The order of the levels of a Cornell potential with a softened coupling for strangeonium

In the continuum in three dimensions, H = −2∇² + V(r), in GeV and GeV⁻¹, for two quarks of mass 0.5, with V(r) = −0.6(1 − e^(−r))/r + 0.16r. A level's label starts with its number of radial nodes plus one. In what order do the lowest levels come, and how short a proof does each step have?

Bounds are rounded outwards (lower ones down, upper ones up), and each staircase's heights away from the curve that it bounds, sometimes with an extra margin. Gaps between levels come from the printed numbers.

At a fixed energy ε, the reduced radial function obeys w″ = Qw, with Q = ℓ(ℓ + 1)/r² + 0.5(V − ε). By Sturm's theorem its zeros count the sector's levels below ε, and raising Q can only remove zeros. So a staircase above Q can prove that one level is below ε, and a staircase below Q that the next is above. The table lists consecutive levels from a validated integration, with the running number of states, not counting spin. It then gives the uncertified kinetic energy, the gap to the next level, between the middles of their intervals and relative to the lower one's kinetic energy, a separating ε, and the fewest steps found for the two staircases, with at most 60 each and round radii.

level | E between | states | ⟨T⟩ | gap | ε | steps
1s | 0.6764 and 0.6765 | 1 | 0.341 | 129% | 0.9 | 5 + 2
1p | 1.1171 and 1.1172 | 4 | 0.457 | 60% | 1.2 | 14 + 6
2s | 1.3891 and 1.3892 | 5 | 0.541 | 16% | 1.43 | 27 + 13
1d | 1.4766 and 1.4767 | 10 | 0.559 | 42% | 1.55 | 13 + 6
2p | 1.7110 and 1.7111 | 13 | 0.636 | 13% | 1.75 | 39 + 13
1f | 1.7924 and 1.7925 | 20 | 0.653 | 24% | 1.84 | 18 + 13
3s | 1.9470 and 1.9471 | 21 | 0.711 | 8.2% | – | none found
2d | 2.0054 and 2.0055 | 26 | 0.724 | 10% | 2.06 | 27 + 29
1g | 2.0802 and 2.0803 | 35 | 0.741 | – | – | –

Three of these pairs of staircases are written out below. On a step of height ±k², let a be k times its length. Then y = w′/w becomes k(y + k tanh a)/(k + y tanh a) for +k², and k(y − k tan a)/(k + y tan a) for −k². w starts at zero, and the last step adds a zero if it's entered with y < −k. A wall is an infinitely high step, which starts w at zero or ends the count. Each row gives the radius where a step ends, its height (proved in interval arithmetic), a, the new y and the zeros so far. The proof itself uses unrounded a and y.

For 1p < 1.2, Q = 2/r² − 0.3/r − 0.6 + 0.08r + 0.3e^(−r)/r, and a staircase above Q must give at least one zero:
r | height | a | y | zeros
0.62 | wall | – | ∞ | 0
1.15 | 4.429 | 1.115 | 2.611 | 0
1.65 | 0.827 | 0.4547 | 1.349 | 0
2.15 | 0.12 | 0.1732 | 0.8445 | 0
2.7 | −0.118 | 0.1889 | 0.5298 | 0
4.4 | −0.212 | 0.7827 | 0.03347 | 0
5 | −0.179 | 0.2539 | −0.07476 | 0
5.6 | −0.141 | 0.2253 | −0.1685 | 0
6.2 | −0.1 | 0.1897 | −0.2554 | 0
6.9 | −0.049 | 0.1550 | −0.3537 | 0
7.8 | 0.019 | 0.1241 | −0.4927 | 0
9.3 | 0.135 | 0.5511 | −0.9416 | 0
13.5 | 0.469 | 2.876 | 0.7129 | 1
∞ | wall | – | – | 1

For 2s > 1.2, Q = −0.3/r − 0.6 + 0.08r + 0.3e^(−r)/r, and a staircase below Q must give at most one zero:
r | height | a | y | zeros
1.3 | −0.901 | 1.234 | 0.3324 | 0
4.5 | −0.664 | 2.608 | 1.073 | 1
6 | −0.306 | 0.8298 | 0.1502 | 1
7.4 | −0.17 | 0.5772 | −0.09566 | 1
9.5 | −0.049 | 0.4649 | −0.2639 | 1
∞ | 0.128 | – | k ≈ 0.3578 | 1

For 1d < 1.55, Q = 6/r² − 0.3/r − 0.775 + 0.08r + 0.3e^(−r)/r, and a staircase above Q must give at least one zero:
r | height | a | y | zeros
1.45 | wall | – | ∞ | 0
2.3 | 2.037 | 1.213 | 1.704 | 0
3 | 0.426 | 0.4569 | 0.9371 | 0
3.6 | 0.037 | 0.1154 | 0.6149 | 0
4.3 | −0.105 | 0.2268 | 0.3756 | 0
6.1 | −0.174 | 0.7508 | −0.007402 | 0
6.9 | −0.14 | 0.2993 | −0.1236 | 0
7.7 | −0.096 | 0.2479 | −0.2247 | 0
8.5 | −0.047 | 0.1734 | −0.3210 | 0
9.5 | 0.02 | 0.1414 | −0.4421 | 0
11 | 0.128 | 0.5367 | −0.6770 | 0
14.5 | 0.393 | 2.194 | 1.226 | 1
∞ | wall | – | – | 1

For 2p > 1.55, Q = 2/r² − 0.3/r − 0.775 + 0.08r + 0.3e^(−r)/r, and a staircase below Q must give at most one zero:
r | height | a | y | zeros
1.45 | 0.133 | 0.5288 | 0.7528 | 0
6.5 | −0.416 | 3.257 | 0.5970 | 1
7.9 | −0.254 | 0.7056 | 0.08347 | 1
9.2 | −0.149 | 0.5018 | −0.1147 | 1
11 | −0.048 | 0.3944 | −0.2632 | 1
∞ | 0.094 | – | k ≈ 0.3066 | 1

For 1f < 1.84, Q = 12/r² − 0.3/r − 0.92 + 0.08r + 0.3e^(−r)/r, and a staircase above Q must give at least one zero:
r | height | a | y | zeros
1.95 | wall | – | ∞ | 0
2.8 | 2.26 | 1.278 | 1.756 | 0
3.4 | 0.735 | 0.5144 | 1.098 | 0
3.9 | 0.305 | 0.2761 | 0.8118 | 0
4.4 | 0.106 | 0.1628 | 0.6164 | 0
4.8 | −0.015 | 0.04899 | 0.4896 | 0
5.3 | −0.077 | 0.1387 | 0.3617 | 0
5.8 | −0.125 | 0.1768 | 0.2524 | 0
7.4 | −0.149 | 0.6176 | −0.01486 | 0
7.9 | −0.133 | 0.1823 | −0.08273 | 0
8.5 | −0.109 | 0.1981 | −0.1569 | 0
9.1 | −0.08 | 0.1697 | −0.2269 | 0
9.7 | −0.047 | 0.1301 | −0.2958 | 0
10.5 | 0.001 | 0.02530 | −0.3864 | 0
11.5 | 0.065 | 0.2550 | −0.5191 | 0
13 | 0.168 | 0.6148 | −0.9615 | 0
17 | 0.464 | 2.725 | 0.7164 | 1
∞ | wall | – | – | 1

For 3s > 1.84, Q = 0.02(−15/r − 46 + 4r + 15e^(−r)/r), and a staircase below Q must give at most two zeros:
r | height | a | y | zeros
0.83 | −1.23 | 0.9205 | 0.8436 | 0
1.55 | −1.06 | 0.7413 | −0.05652 | 0
3.8 | −0.95 | 2.193 | 1.205 | 1
5 | −0.7 | 1.004 | −0.03360 | 1
7.6 | −0.58 | 1.980 | 1.563 | 2
8.6 | −0.36 | 0.6000 | 0.4143 | 2
9.3 | −0.27 | 0.3637 | 0.1661 | 2
9.8 | −0.21 | 0.2291 | 0.05457 | 2
10.5 | −0.17 | 0.2886 | −0.06528 | 2
11.5 | −0.11 | 0.3317 | −0.1926 | 2
12.5 | −0.03 | 0.1732 | −0.2767 | 2
14.5 | 0.05 | 0.4472 | −0.3803 | 2
∞ | 0.21 | – | k ≈ 0.4583 | 2